A wire network of five cells at flux 3/10 per square

· 1 1 · ·
· 2 3 3 3
2 2 2 4 ·
2 2 2 4 ·
· · 5 · ·

Equal digits mark the unit squares of one cell, and thin wires follow the cells' outlines. With f = 3/10 flux quanta per square, bound the lowest eigenvalue λ of (−i d/ds − a)², where a is the vector potential along a wire and junctions are Kirchhoff. In a superconductor, λ sets the Little–Parks shift of Tc.

Bounds are rounded outwards (lower ones down, upper ones up). Percentages come from the printed bounds.

From the picture's lower left corner, the junctions are at A(1, 4), B(2, 4), C(3, 4), D(3, 3), E(4, 3), F(2, 1), G(3, 1). A ring of length P whose flux is δ from an integer costs at least (2πδ/P)². Share out each wire's kinetic energy among rings:

cells enclosed | wires | P | flux | level | share | share×level ≥
1 | AB AC BC | 6 | 3/5 | 4π²/225 | 1/4 | 0.0438
4 | DE DG EG | 6 | 3/5 | 4π²/225 | 1/4 | 0.0438
5 | FG FG′ | 4 | 3/10 | 9π²/400 | 1/4 | 0.0555
2, 5 | AB AF BD DG FG′ | 14 | 12/5 | 4π²/1225 | 1/2 | 0.0161
3, 4 | BC BD CE DG EG | 12 | 3/2 | π²/144 | 1/4 | 0.0171
2, 3, 4 | AB AF BC CE EG FG | 16 | 18/5 | π²/400 | 1/4 | 0.0061
1, 2, 3, 4, 5 | AC AF CE EG FG′ | 20 | 9/2 | π²/400 | 1/4 | 0.0061

No wire's shares may exceed 1 in all, and each wire collects share×level from every ring through it. The phase θ is for later.

wire | cells beside it | ℓ | θ = 2πf∫x dy | share used | cost per probability
AB | 1, 2 | 1 | 0 | 1 | 0.0438 + 0.0161 + 0.0061 = 0.0660
AC | 1 | 4 | −6π/5 | 1/2 | 0.0438 + 0.0061 = 0.0499
AF | 2 | 6 | −3π/5 | 1 | 0.0161 + 0.0061 + 0.0061 = 0.0283
BC | 1, 3 | 1 | 0 | 3/4 | 0.0438 + 0.0171 + 0.0061 = 0.0670
BD | 2, 3 | 2 | −6π/5 | 3/4 | 0.0161 + 0.0171 = 0.0332
CE | 3 | 4 | −3π | 3/4 | 0.0171 + 0.0061 + 0.0061 = 0.0293
DE | 3, 4 | 1 | 0 | 1/4 | 0.0438
DG | 2, 4 | 2 | −18π/5 | 1 | 0.0438 + 0.0161 + 0.0171 = 0.0770
EG | 4 | 3 | −24π/5 | 1 | 0.0438 + 0.0171 + 0.0061 + 0.0061 = 0.0731
FG | 2, 5 | 1 | 0 | 1/2 | 0.0555 + 0.0061 = 0.0616
FG′ | 5 | 3 | 3π/5 | 1 | 0.0555 + 0.0161 + 0.0061 = 0.0777

The cheapest wire bounds the whole, so λ ≥ 0.0283, set by AF. From above, London's trial state has constant modulus. If its phase winds (1, 2, 1, 1, 0) times around the cells, its loop currents 2πj obey Kirchhoff's equations, with lengths as resistances and winding − flux as the source:

6j₁ − j₂ − j₃ = 1 − 3/5
−j₁ + 12j₂ − 2j₃ − 2j₄ − j₅ = 2 − 21/10
−j₁ − 2j₂ + 8j₃ − j₄ = 1 − 9/10
−2j₂ − j₃ + 6j₄ = 1 − 3/5
−j₂ + 4j₅ = −3/10

Thus j ≈ (0.07395, 0.01001, 0.03370, 0.07562, −0.07250), and Σj×(right side) ≈ 0.08395. Times 4π², over the total length 28, this gives λ ≤ 0.1184. The windings (0, 2, 1, 1, 0) give the next-lowest value, 0.1568.

Solving on each wire gives an exact count. The levels below k² number Σ⌊kℓ/π⌋ plus the negative pivots of the Hermitian matrix with diagonal Σ cot kℓ and off-diagonals −Σexp(iθ)/sin kℓ.

Here every kℓ is below π, so only the pivots count.

k | pivots, A to G | count
0.3046 | 3.29, 4.41, 2.11, 4.87, 1.00, 2.57, 0.011 | 0
0.3047 | 3.28, 4.41, 2.11, 4.87, 1.00, 2.57, −0.0048 | 1

The count gives 0.092781 ≤ λ ≤ 0.092843. The rings reach 30% of that upper bound, and London's exceeds it by 28%.

The three methods at this and other fields:

flux f | rings' bound, best shares | λ | London's bound | windings
1/20 | 0.0198 | 0.0369 to 0.0370 | 0.0429 | (0, 0, 0, 0, 0)
1/10 | 0.0246 | 0.0425 to 0.0426 | 0.0475 | (0, 1, 0, 0, 0)
1/5 | 0.0352 | 0.101 to 0.102 | 0.130 | (0, 2, 1, 0, 0)
3/10 | 0.0297 | 0.092781 to 0.092843 | 0.119 | (1, 2, 1, 1, 0)
2/5 | 0.0216 | 0.0515 to 0.0516 | 0.0819 | (1, 3, 1, 1, 0)
1/2 | 0.0348 | 0.0626 to 0.0627 | 0.141 | (1, 4, 1, 1, 0)